Closed-form bounds for a C₁₀H₁₀ hydrocarbon with one octagon in the Hubbard model

The molecule is C₁₀H₁₀, with the SMILES C=C1C=CC=CC=CC1=C. Its 10 carbons, numbered in that order, have one π orbital each, and the 10 bonds are 1–2–…–10 and 2–9. The Hamiltonian is H = −t Σ hᵢⱼ + U Σ nᵢ↑nᵢ↓, where hᵢⱼ = Σσ (c†ᵢσ cⱼσ + h.c.) hops along a bond. Here t = 1 and U = 2.4, so energies are in units of t.

We bracket E₀, the lowest energy of this finite lattice model with 10 π electrons, from the bond graph and its spectrum. Working figures are rounded, while bounds come from interval arithmetic.

Bounds are rounded outwards (lower ones down, upper ones up), and working figures to the nearest. Gaps and percentages come from the printed bounds.

The graph is bipartite, with the five atoms 1, 3, 5, 7 and 9 on one sublattice and five on the other, so by Lieb's theorem the ground state has spin 0. Its adjacency matrix A has no zero eigenvalues, and the eigenvalues are ±x, where y = x² solves y⁵ − 10y⁴ + 33y³ − 41y² + 14y − 1 = 0. So x = 2.1701, 1.6180, 1.4812, 0.6180 and 0.3111. Dropping the repulsion gives E₀ ≥ −2Σx ≥ −12.397.

At half filling the repulsion equals 1.2Σ(nᵢ − 1)². Shared equally among each atom's bonds, it leaves 10 dimers, whose lowest states are singlets at w/2 − √(w²/4 + 4), with w the mean of 2.4/degree over the two ends.

degrees | bonds | w | energy ≥
1 and 3 | 2 | 8/5 | −1.3541
2 and 2 | 5 | 6/5 | −1.4881
2 and 3 | 2 | 1 | −1.5616
3 and 3 | 1 | 4/5 | −1.6397

These add up to −14.9116, worse than dropping the repulsion. Give each atom all of its repulsion and half of each hop. Its d neighbours act as one orbital with hopping √d/2, so that star's lowest energy is 0.6 − √(0.36 + d). With two of degree 1, six of degree 2 and two of degree 3, E₀ ≥ −2×0.5662 − 6×0.9363 − 2×1.2331 = −9.2164.

Langer and Mattis's bound splits H − 6 by spin, into two copies of Tσ + 0.6Σsᵢ(nᵢσ − ½), where Tσ is one spin's hopping and sᵢ = 2nᵢ,−σ − 1 = ±1 is conserved. With s the diagonal matrix of those signs, each is at least −½tr√(A² + 0.36 − 0.6(As + sA)). Changing sign on one sublattice reverses only the last term, so by concavity it can be dropped:
E₀ ≥ 6 − tr√(A² + 0.36) ≈ 6 − 2(2.2515 + 1.7257 + 1.5981 + 0.8614 + 0.6759) = −8.2252, and the certified bound is E₀ ≥ −8.226.

For upper bounds, let the two spins fill the negative levels of −A with opposite staggered potentials ±Δ. At Δ = 0.6, with ω = √(x² + Δ²), each eigenvalue ±x contributes −x²/ω to the hopping energy and Δ/ω to the total staggered moment.

x | eigenvalues | ω | x²/ω | Δ/ω
2.1701 | 2 | 2.252 | 2.091 | 0.266
1.6180 | 2 | 1.726 | 1.517 | 0.348
1.4812 | 2 | 1.598 | 1.373 | 0.375
0.6180 | 2 | 0.861 | 0.444 | 0.697
0.3111 | 2 | 0.676 | 0.143 | 0.888

The hopping energy is −11.136, and the moment per atom is m = 0.5148. Each atom's double occupancy is (1 − mᵢ²)/4, and uneven moments only lower the total, so this spin-density wave's repulsion is at most 6(1 − m²) ≈ 4.410, and E₀ ≤ −6.726. A self-consistent unrestricted determinant reaches −6.778, with |n↑ − n↓| = 0.71 (1, 10), 0.54 (3, 8), 0.51 (5, 6), 0.49 (4, 7) and 0.40 (2, 9) on the atoms in brackets.

The free determinant Φ can also be mixed with Σ(nᵢ↑ − ½)(nᵢ↓ − ½)Φ. Φ's bond orders pᵢⱼ = (sign A)ᵢⱼ are 0.816 (1–2), 0.453 (2–3), 0.349 (2–9), 0.758 (3–4), 0.531 (4–5) and 0.733 (5–6) up to symmetry. Before rounding, they have Σp⁴ = 2.1812 over all pairs and Σp³ = 2.8813 over bonds. By Wick's theorem the new state has norm² v = (10 + 2×2.1812)/16 = 0.8977, and lies (12.3968 + 2×2.8813)/(4v) = 5.0572 above Φ. This two-state mixture has about −6.3968 + 2.5286 − √(2.5286² + 5.76v), and gives E₀ ≤ −7.268.

With the two-state mixture, −8.226 ≤ E₀ ≤ −7.268, a gap of 13% of that state's binding energy from separate atoms. Redoing the closed-form constructions at other U, with Δ retuned (to 0, the free determinant, for U ≤ 1), gives:

U | E₀ ≥ | ≤ spin-density wave | ≤ two-state mixture | gap to the best of these
0.5 | −11.248 | −11.146 | −11.190 | 0.52%
1 | −10.280 | −9.896 | −10.068 | 2.1%
2 | −8.736 | −7.501 | −8.028 | 8.8%
4 | −6.604 | −4.595 | −4.424 | 44%
8 | −4.260 | −2.446 | 2.142 | 74%
16 | −2.382 | −1.243 | 14.764 | 92%